The π population of C5 in 2-hydroxyfuran from energy bounds alone

2-Hydroxyfuran, C₄H₄O₂, is the planar ring O–C(OH)–CH–CH–CH, numbered 1 to 5 in that order, with O6 on C2. The ring atoms lie on a circle in the yz plane, with z pointing from its centre to O1 and numbers increasing from +z towards +y, and outside bonds are radial (120° angles within substituents, O–H turned towards the next ring atom). It has O1–C2 = 1.32, C2–C3 = 1.39, C3–C4 = 1.43, C4–C5 = 1.37, C5–O1 = 1.36, C2–O6 = 1.33, O–H = 0.97 and C–H = 1.09 Å. Ĥ is the Coulomb Hamiltonian of 8 π electrons (36 more are frozen) in 6 orbitals: π₁² π₂² π₃² π₄² of Hartree–Fock (RHF) in cc-pVDZ, and the 2 virtual π combinations closest to the STO-3G space. Its rounded integrals define a finite-basis problem, not the continuum one. Energies are in mEh, with totals counted from E(RHF) = −303.493 Eh. The Fock levels are π₁ −668 (45% on O1), π₂ −565 (68% on O6), π₃ −390 (39% on C4), π₄ −289 (35% on C5), π₅ 266 (34% on C2) and π₆ 358 (35% on C4). Percentages are uncertified weights of orbitals on atoms and, below, of vectors in excitations i → a of the RHF determinant (only the largest are listed).

ψ is the lowest of 105 ¹A′ states (in Cs), and A is the π population of C5, the number of electrons in its atomic orbital. Operators are projected on these states. Atomic orbitals are the valence STO-3G functions, projected on the active orbitals and Löwdin-orthogonalized. Enclose ⟨A⟩ in ψ from the concavity of the lowest energy of Ĥ + λA, using a sharp floor under the second level and these trial states, found anew at each λ in fixed orbitals: Ritz vectors in the Hartree–Fock determinant's Krylov spaces. Bounds are rounded outwards. Widths are taken from the printed bounds; other table entries, intermediate steps and diagnostics use unrounded values.

As exceptions, the worked example's bounds on ⟨A⟩, its δ, each λ* and ratios quoted in the text come from the printed numbers. The Ritz bound U is rounded up, and Temple's L down.

Shell by shell, RHF gives 2×0.0812 (π₁) + 2×0.0700 (π₂) + 2×0.0773 (π₃) + 2×0.3499 (π₄) ≈ 1.157. A's spectrum lies between A₋ = 0 and A₊ = 2. With ψ as a trial state, the lowest ¹A′ level of Ĥ + λ(A − 1.16) obeys E₀(λ) ≤ E₀(0) + λ(⟨A⟩ − 1.16). So ⟨A⟩ is enclosed by a Ritz bound U ≥ E₀(0) and Temple's L = E − σ²/(β − E) ≤ E₀(±λ), where E and σ are a trial state's mean energy and spread. β is the second level (at λ = 0, 36% π₃ → π₅) rounded down, and is proved by an untimed Cholesky factorization after lifting the lowest state. λ is in mEh.

Krylov 4 (4 functions) has U = −46.703. At λ = 50, L = −49.5216 − 20.211²/(274 + 49.5216) ≈ −50.785, so ⟨A⟩ ≥ 1.16 + (−50.785 + 46.703)/50 ≈ 1.07. At λ = −50, L = −47.5870 − 15.203²/(269 + 47.5870) ≈ −48.318, so ⟨A⟩ ≤ 1.16 + (−46.703 + 48.318)/50 ≈ 1.20.
λ | E | σ | β | L | ⟨A⟩
−200 | −72.010 | 28.4 | 230 | −74.674 | ≤ 1.30
−100 | −52.127 | 16.8 | 260 | −53.036 | ≤ 1.23
−50 | −47.587 | 15.2 | 269 | −48.318 | ≤ 1.20
−20 | −46.615 | 15.8 | 273 | −47.399 | ≤ 1.20
−10 | −46.586 | 16.2 | 274 | −47.409 | ≤ 1.24
0 | −46.704 | 16.8 | 274 | −47.580 | –
10 | −46.970 | 17.3 | 275 | −47.904 | ≥ 1.03
20 | −47.385 | 18.0 | 275 | −48.389 | ≥ 1.07
50 | −49.522 | 20.2 | 274 | −50.785 | ≥ 1.07
100 | −56.064 | 24.5 | 270 | −57.909 | ≥ 1.04
200 | −80.326 | 36.0 | 248 | −84.277 | ≥ 0.97

Summed over excited states, the uncertified curvature −E₀″(0) is χ = 2×0.298²/359 (80% π₄ → π₅) + 2×0.277²/465 (47% π₃ → π₅) + 2×0.272²/533 (40% π₂ → π₅) + 2×0.223²/635 (47% π₂ → π₆) + … ≈ 0.00151. If the uncertainty δ = U − L(0) = 0.877 and χ stayed constant, ±λ would give a width of 2δ/λ + χλ, which is least, 0.10, at λ* = √(1.754/0.00151) ≈ 34. Of the actual 0.13, rounding aside, about 66% comes from curvature, 23% from the errors of L and the rest from the error of U. Upper bounds E cannot replace L: doing so at λ = ±2 would claim [1.1393, 1.1423], and miss the true 1.1381.

For each trial space, trying round λ in a range set by λ*, the excitation gap and A's spread, and with the width in units of 0.0188, the distance from RHF's 1.1569 to the uncertified true 1.1381:
trial | dimension | ms each | δ | λ* | best λ tried | lower | upper | width
RHF | 1 | <0.1 | 150 | 450 | ±200 | A₋ | A₊ | 110
Krylov 2 | 2 | 0.2 | 20 | 160 | ±100 | 0.82 | 1.44 | 33
Krylov 4 | 4 | 0.3 | 0.88 | 34 | ±50 | 1.07 | 1.20 | 6.9
Krylov 6 | 6 | 0.4 | 0.11 | 12 | ±10 | 1.118 | 1.156 | 2.0
Krylov 8 | 8 | 0.5 | 0.0086 | 3.4 | ±5 | 1.132 | 1.144 | 0.64
Krylov 12 | 12 | 0.7 | 3.4×10⁻⁵ | 0.21 | ±0.2 | 1.13777 | 1.13842 | 0.035

From Krylov 4 to Krylov 12, δ shrinks 26000-fold and the width 200-fold. The RHF value, 1.156866, is first excluded by Krylov 6, and Krylov 12 proves that correlation in this space lowers ⟨A⟩ by 0.01844 to 0.01910. Of the uncertified shift, −0.0188, changes of occupation (chiefly π₁ −0.009, π₃ −0.040, π₄ −0.065, π₅ +0.068 and π₆ +0.049) supply −0.0007. The other −0.0181 is off-diagonal, A_pq times the density matrix, with its largest terms from π₄–π₅ (2×0.316×(−0.0283) ≈ −0.018), π₃–π₅ (2×0.148×0.0146 ≈ 0.0043) and π₁–π₅ (2×0.152×0.0122 ≈ 0.0037).